Particular solutions in a convex quadrilateral

The vertices are A(0, 0), B(1, 0), C(2, 1) and D(1, 1), anticlockwise. Enclose the lowest eigenvalues of the continuum −∇² with hard walls.

Bounds are rounded outwards (lower ones down, upper ones up), and the relative error ε is rounded up.

In polar coordinates about a corner, with θ = 0 on the next side and continuous across the polygon, write [ν] = J_ν(5.13r) sin νθ. If ν is a multiple of 180°/angle, this vanishes on both adjacent sides. The sum u of the terms below solves −∇²u = 5.13²u exactly, and is fitted to be small on the walls. Every fit starts from an accurate finite-element estimate of the level.

corner | angle | terms | r, θ at (1, 0.6) | value there
A | 45° | −0.21[4] + 0.07[8] | 1.166, 31.0° | −0.066
B | 135° | 1.4[4/3] + 0.77[8/3] + 0.62[4] − 0.43[16/3] − 0.42[20/3] + 2.56[8] | 0.6000, 45.0° | 0.793
C | 45° | −0.06[4] | 1.077, 21.8° | −0.024
D | 135° | 0.51[4/3] + 0.37[8/3] + 0.15[4] − 0.18[16/3] + 0.29[20/3] | 0.4000, 45.0° | 0.300

side | u at its midpoint, corner by corner | proved bound on its size along the side
AB | 0.0117 − 0.0153 = −0.0036 | 0.020
BC | 0.035 − 0.046 = −0.011 | 0.025
CD | 0.019 − 0.040 = −0.021 | 0.035
DA | −0.014 + 0.008 = −0.006 | 0.033

On the disc of radius 0.25 about (1, 0.6), the angular mean of u is 1.003 J₀(5.13r), whose square integrates to 1.003²π×0.25²(J₀² + J₁²), with J₀ = 0.629 and J₁ = 0.518 at the rim. So ‖u‖ ≥ 0.362. Then ε = (wall maximum)√area/‖u‖ ≤ 0.035√1/0.362 ≤ 0.097, and Moler–Payne puts a level between 5.13²/(1 ± ε), in [23.9, 29.2]. It is λ₁, since finite elements prove λ₂ ≥ 44.4. Longer sums, with the wavenumber refitted, give:

terms | relative error ε | lower | upper | time
16 | 0.019 | 25.9 | 27.0 | 80 ms
24 | 0.00016 | 26.4790 | 26.4876 | 0.1 s
32 | 8.4×10⁻⁶ | 26.48309 | 26.48354 | 0.1 s
40 | 5.6×10⁻⁷ | 26.483301 | 26.483332 | 0.2 s

With one corner left out and all 32 terms placed at the others, ε is 0.019 without B (ν = 4/3), 0.019 without D (ν = 4/3), 0.00089 without A (ν = 4) and 0.00089 without C (ν = 4).

Higher levels are enclosed in the same way, and numbered by finite-element bounds on their neighbours.

level | the one before ≤ | the next ≥ | ε, 40 terms | enclosure
2 | 26.5 | 68.3 | 6.8×10⁻⁷ | 44.893552 to 44.893614
3 | 44.9 | 84.1 | 2.2×10⁻⁶ | 69.39983 to 69.40014
4 | 69.5 | 96.5 | 1.3×10⁻⁵ | 85.9834 to 85.9857